Eleven strictly correlated electrons in a dome-shaped dot with a dome-shaped core

In the continuous plane, eleven electrons have a density ρ that is the sum of a part ∝ (1 − r²/4)^(3/2) for r < 2, holding 0.5, and a part ∝ (1 − r²/16)³ for r < 4, holding 10.5. Pairs at distance d repel with w = 1/d. V is the least mean repulsion of any plan, a joint distribution of the 11 positions with density ρ.

Bounds on V are rounded outwards (lower ones down, upper ones up), and percentages come from the printed numbers unless stated otherwise.

A first bound uses only ∫r²ρ = 0.5·(8/7) + 10.5·3.2 = 1196/35. As Σ_{i<j} d² = 11Σ|r_i|² − |Σr_i|², the mean d² of the 55 pairs is at most (1/5)·(1196/35) ≈ 6.83, and since w is falling and convex in d², V is at least 55 times w at that d²: V ≥ 21.0.

Upper bounds. The mean number N(r) within r is 1, 2, … at r = 0.594, 0.857, 1.07, 1.27, 1.46, 1.65, 1.85, 2.07, 2.33, 2.67. Cut ρ into 2200 thin annuli of equal weight, deal them into 200 equally likely configurations, optimize each one's angles and rotate it at random. Placing electrons at N(r) = t, 1 + t, 2 + t, … for 0 < t < 1 gives V ≤ 27.2101, the zigzag t, 2 − t, 2 + t, 4 − t, 4 + t, … gives 27.1415, and annealing the deal gives 27.1121 (7 s).

Lower bounds. Suppose w ≥ g = u(r) + u(r′) + Σ_{l≤L} K_l(r, r′) cos lθ at all radii and mutual angles θ, where each kernel K_l is positive semidefinite. Summed over all pairs and self-pairs, its term is a sum of squared multipole moments, which average at least those of ρ (zero for l > 0). So V ≥ 10∫ρu + ½∬ρρK₀ − ½Σ∫ρK_l(r, r). A semidefinite program finds g in 20 radial splines, and interval arithmetic checks it everywhere, lowering it slightly where needed. Gaps to the best plan are relative to its repulsion:
L | unknowns | V ≥ | gap | time | g at r = r′ = 1.6
0 | 210 | 19.3977 | 28% | 5 s | 0.312
1 | 420 | 24.5111 | 9.6% | 7 s | 0.439 + 0.178 cos θ
2 | 630 | 26.2373 | 3.2% | 7 s | 0.513 + 0.287 cos θ + 0.086 cos 2θ
3 | 840 | 26.8621 | 0.92% | 7 s | 0.560 + 0.358 cos θ + 0.139 cos 2θ + 0.044 cos 3θ
4 | 1050 | 27.0533 | 0.22% | 9 s | 0.589 + 0.402 cos θ + 0.175 cos 2θ + 0.070 cos 3θ + 0.020 cos 4θ
6 | 1470 | 27.0915 | 0.076% | 15 s | 0.605 + 0.427 cos θ + 0.195 cos 2θ + 0.085 cos 3θ + 0.032 cos 4θ + 0.008 cos 5θ
8 | 1890 | 27.0918 | 0.075% | 18 s | 0.605 + 0.427 cos θ + 0.196 cos 2θ + 0.086 cos 3θ + 0.032 cos 4θ + 0.007 cos 5θ
Terms of g under 0.0005 in size are left out.

So 27.0918 ≤ V ≤ 27.1121. What follows is uncertified. In the best plan, multipole fluctuations account for 4% of the unrounded gap (l = 0), 17% (l = 1), 4% (l = 2), 5% (l = 3), 5% (l = 4) and 2% (l = 5). The rest is any other l, w − g on the plan's pairs, and discretization.

The bound's derivative approximates the Kantorovich potential v = δV/δρ; a trap −v would balance the repulsion. The last three columns are averages over the best plan, for an electron at r and for the count within r:
r | N(r) | ρ | v − v(3.2) | r² × outward force | distance to nearest neighbour | count's variance
0.26 | 0.20 | 0.92 | 4.20 | 0.04 | 1.1 | 0.16
0.46 | 0.61 | 0.89 | 4.06 | 0.18 | 1.1 | 0.24
0.78 | 1.68 | 0.82 | 3.72 | 0.81 | 1.1 | 0.22
1 | 2.65 | 0.75 | 3.40 | 1.62 | 1.1 | 0.36
1.2 | 3.64 | 0.68 | 3.06 | 2.51 | 1.2 | 0.44
1.5 | 5.21 | 0.56 | 2.51 | 4.28 | 1.2 | 0.81
1.7 | 6.25 | 0.47 | 2.13 | 5.48 | 1.3 | 0.27
1.9 | 7.22 | 0.39 | 1.76 | 6.50 | 1.4 | 0.78
2.1 | 8.11 | 0.32 | 1.42 | 7.31 | 1.4 | 0.77
2.4 | 9.24 | 0.22 | 0.948 | 8.32 | 1.6 | 0.23
2.9 | 10.47 | 0.089 | 0.309 | 9.39 | 1.8 | 0.25
3.2 | 10.82 | 0.039 | 0 | 9.80 | 2.1 | 0.14

How closely the rounded series for g follow w at r = r′ = 1.6 (rounded and not yet lowered, they can slightly exceed it):
θ | w | L = 1 | L = 2 | L = 4 | L = 8
15° | 2.394 | 0.611 | 0.865 | 1.188 | 1.266
30° | 1.207 | 0.593 | 0.805 | 1.015 | 1.051
45° | 0.817 | 0.565 | 0.716 | 0.804 | 0.809
60° | 0.625 | 0.528 | 0.614 | 0.623 | 0.622
75° | 0.513 | 0.485 | 0.513 | 0.502 | 0.508
90° | 0.442 | 0.439 | 0.427 | 0.434 | 0.441
105° | 0.394 | 0.393 | 0.364 | 0.393 | 0.395
120° | 0.361 | 0.350 | 0.327 | 0.361 | 0.360
150° | 0.324 | 0.285 | 0.307 | 0.318 | 0.323
180° | 0.312 | 0.261 | 0.312 | 0.312 | 0.313

Each program's dual is a relaxed pair distribution. In any plan 11 + 2⟨Σ_{i<j} cos lθ⟩ is a mean square, but these distributions need to keep it nonnegative only for l ≤ L:
l | L = 1 | L = 2 | L = 4 | L = 8 | plan
1 | 0.4 | 0.1 | 0.2 | 0.2 | 0.2
2 | −93 | 1.9 | 0.3 | 0.3 | 0.2
3 | 40 | −83 | 3 | 2.0 | 1.2
4 | 102 | 48 | 6 | 7 | 8
5 | −32 | 17 | −35 | 1.6 | 2.0
6 | −61 | 79 | 65 | 5 | 2.5

Some of the plan's configurations, as radii and angles from the outermost, with their repulsion before rounding:
2.5 at 0°, 2.5 at 79°, 2.3 at 155°, 2.2 at 286°, 2.0 at 221°, 1.3 at 40°, 1.2 at 111°, 1.2 at 330°, 0.98 at 181°, 0.95 at 259°, 0.19 at 47°: repulsion 27.0
2.9 at 0°, 2.7 at 170°, 2.1 at 291°, 1.9 at 233°, 1.9 at 83°, 1.4 at 129°, 1.4 at 36°, 1.2 at 337°, 1.0 at 188°, 0.78 at 267°, 0.32 at 79°: repulsion 27.1
3.2 at 0°, 2.4 at 175°, 2.2 at 285°, 1.8 at 80°, 1.7 at 231°, 1.5 at 128°, 1.4 at 31°, 1.3 at 335°, 0.88 at 184°, 0.74 at 274°, 0.42 at 71°: repulsion 27.1
3.2 at 0°, 2.4 at 176°, 2.0 at 67°, 1.9 at 272°, 1.7 at 122°, 1.5 at 224°, 1.5 at 321°, 1.2 at 16°, 0.86 at 170°, 0.70 at 79°, 0.50 at 281°: repulsion 27.2
2.9 at 0°, 2.6 at 160°, 2.1 at 259°, 1.8 at 54°, 1.7 at 108°, 1.6 at 308°, 1.6 at 211°, 1.1 at 359°, 0.92 at 161°, 0.62 at 264°, 0.56 at 72°: repulsion 27.2